Bazley's projection for a perturbed oscillator in three dimensions

(a) A particle in three dimensions has H = −∇² + V with V = V₀ + P, V₀ = r²/4 and P = 2r²/(r² + 1) (ħ²/2m = 1). E₀ is its lowest energy with angular momentum ℓ = 1. Bound E₀ from below using only matrix elements of 1/P.
(b) As in (a), with P = 4r²/(r² + 1).

Bounds are rounded outwards (lower ones down, upper ones up). Gaps and percentages come from the rounded numbers as printed.

(a) Writing ψ = rYf(r), with Y a spherical harmonic, makes f a radial function in 5 dimensions, with ∇²f = f″ + 4f′/r and weight r⁴.

With V₀ alone the levels are eₙ = (1/2)(4n + 5), so E₀ ≥ 5/2. As P > 0, Cauchy–Schwarz gives P ≥ Σ|φᵢ⟩(M⁻¹)ᵢⱼ⟨φⱼ| over the first few eigenfunctions, with Mᵢⱼ = (φᵢ, φⱼ/P). This leaves all other levels unmoved. Here 1/P = 1/2 + 1/(2r²). In units of ‖φ₀‖², integrals are averages over e^(−r²/2), with ⟨rⁿ⁺²⟩/⟨rⁿ⟩ = n + 5.

Start with φ₀ = e^(−r²/4):
  M₀₀ = ⟨1/(2r²) + 1/2⟩ = 1/6 + 1/2 = 2/3
The lowest level moves to 5/2 + 3/2 = 4, which is under e₁ = 9/2 and so bounds E₀.

Add φ₁ = (1 − r²/5)e^(−r²/4), of energy 9/2 and squared norm 2/5:
  M₀₁ = ⟨1/(2r²) + 2/5 − r²/10⟩ = 1/6 + 2/5 − 1/2 = 1/15
  M₁₁ = ⟨1/(2r²) + 3/10 − 9r²/50 + r⁴/50⟩ = 1/6 + 3/10 − 9/10 + 7/10 = 4/15
On this span the operator is diag(e) + M⁻¹diag(‖φ‖²) = [[105/26, −2/13], [−5/13, 157/26]]. Its characteristic equation 52E² − 524E + 1265 = 0 has no root below 4.009, which is under e₂ = 13/2 and so bounds E₀.

Add φ₂ = (1 − 2r²/5 + r⁴/35)e^(−r²/4), of energy 13/2 and squared norm 8/35:
  M₀₂ = ⟨1/(2r²) + 3/10 − 13r²/70 + r⁴/70⟩ = 1/6 + 3/10 − 13/14 + 1/2 = 4/105
  M₁₂ = ⟨1/(2r²) + 1/5 − 43r²/175 + 9r⁴/175 − r⁶/350⟩ = 1/6 + 1/5 − 43/35 + 9/5 − 9/10 = 4/105
  M₂₂ = ⟨1/(2r²) + 1/10 − 51r²/175 + 17r⁴/175 − 27r⁶/2450 + r⁸/2450⟩ = 1/6 + 1/10 − 51/35 + 17/5 − 243/70 + 99/70 = 16/105
On this span the operator is diag(e) + M⁻¹diag(‖φ‖²) = [[235/58, −4/29, −2/29], [−10/29, 353/58, −6/29], [−35/116, −21/58, 234/29]]. Its characteristic equation 116E³ − 2112E² + 12333E − 22985 = 0 has no root below 4.021, which is under e₃ = 17/2 and so bounds E₀.

Upper bound. Take f = (1 + r²)φ with φ = e^(−r²/2), where the prefactor cancels the denominator of P. Averaging over the normalized φ², ⟨rⁿ⁺²⟩/⟨rⁿ⟩ = (n + 5)/2, so ⟨r²⟩ = 5/2, ⟨r⁴⟩ = 35/4 and ⟨r⁶⟩ = 315/8. Then
  norm = ⟨r⁴ + 2r² + 1⟩ = 35/4 + 5 + 1 = 59/4
  kinetic = ⟨r⁶ − 2r⁴ + r²⟩ = 315/8 − 35/2 + 5/2 = 195/8
  potential = ⟨r⁶/4 + 5r⁴/2 + 9r²/4⟩ = 315/32 + 175/8 + 45/8 = 1195/32
and E₀ ≤ (195/8 + 1195/32)/(59/4) = 1975/472 < 4.185.

So 4.021 ≤ E₀ ≤ 4.185, a gap of 11% of the shift that P causes (1.54). Numerically (uncertified) E₀ ≈ 4.0380. On the same scale the lower bounds 2.500, 4.000, 4.009 and 4.021 miss it by 100%, 2.5%, 1.9% and 1.1%, and the upper by 9.5%.

(b) With V₀ alone the levels are eₙ = (1/2)(4n + 5), so E₀ ≥ 5/2. Here 1/P = 1/4 + 1/(4r²).

Start with φ₀ = e^(−r²/4):
  M₀₀ = ⟨1/(4r²) + 1/4⟩ = 1/12 + 1/4 = 1/3
The lowest level moves to 5/2 + 3 = 11/2, but e₁ = 9/2 stays put and caps the bound.

Add φ₁ = (1 − r²/5)e^(−r²/4), of energy 9/2 and squared norm 2/5:
  M₀₁ = ⟨1/(4r²) + 1/5 − r²/20⟩ = 1/12 + 1/5 − 1/4 = 1/30
  M₁₁ = ⟨1/(4r²) + 3/20 − 9r²/100 + r⁴/100⟩ = 1/12 + 3/20 − 9/20 + 7/20 = 2/15
On this span the operator is diag(e) + M⁻¹diag(‖φ‖²) = [[145/26, −4/13], [−10/13, 197/26]]. Its characteristic equation 52E² − 684E + 2185 = 0 has no root below 5.464, which is under e₂ = 13/2 and so bounds E₀.

Add φ₂ = (1 − 2r²/5 + r⁴/35)e^(−r²/4), of energy 13/2 and squared norm 8/35:
  M₀₂ = ⟨1/(4r²) + 3/20 − 13r²/140 + r⁴/140⟩ = 1/12 + 3/20 − 13/28 + 1/4 = 2/105
  M₁₂ = ⟨1/(4r²) + 1/10 − 43r²/350 + 9r⁴/350 − r⁶/700⟩ = 1/12 + 1/10 − 43/70 + 9/10 − 9/20 = 2/105
  M₂₂ = ⟨1/(4r²) + 1/20 − 51r²/350 + 17r⁴/350 − 27r⁶/4900 + r⁸/4900⟩ = 1/12 + 1/20 − 51/70 + 17/10 − 243/140 + 99/140 = 8/105
On this span the operator is diag(e) + M⁻¹diag(‖φ‖²) = [[325/58, −8/29, −4/29], [−20/29, 445/58, −12/29], [−35/58, −21/29, 559/58]]. Its characteristic equation 232E³ − 5316E² + 39526E − 95135 = 0 has no root below 5.477, which is under e₃ = 17/2 and so bounds E₀.

Upper bound. Take f = (1 + r²)φ with φ = e^(−r²/2), where the prefactor cancels the denominator of P. Averaging over the normalized φ², ⟨rⁿ⁺²⟩/⟨rⁿ⟩ = (n + 5)/2, so ⟨r²⟩ = 5/2, ⟨r⁴⟩ = 35/4 and ⟨r⁶⟩ = 315/8. Then
  norm = ⟨r⁴ + 2r² + 1⟩ = 35/4 + 5 + 1 = 59/4
  kinetic = ⟨r⁶ − 2r⁴ + r²⟩ = 315/8 − 35/2 + 5/2 = 195/8
  potential = ⟨r⁶/4 + 9r⁴/2 + 17r²/4⟩ = 315/32 + 315/8 + 85/8 = 1915/32
and E₀ ≤ (195/8 + 1915/32)/(59/4) = 2695/472 < 5.710.

So 5.477 ≤ E₀ ≤ 5.710, a gap of 7.7% of the shift that P causes (3.02). Numerically (uncertified) E₀ ≈ 5.5219. On the same scale the lower bounds 2.500, 4.500, 5.464 and 5.477 miss it by 100%, 34%, 1.9% and 1.5%, and the upper by 6.2%.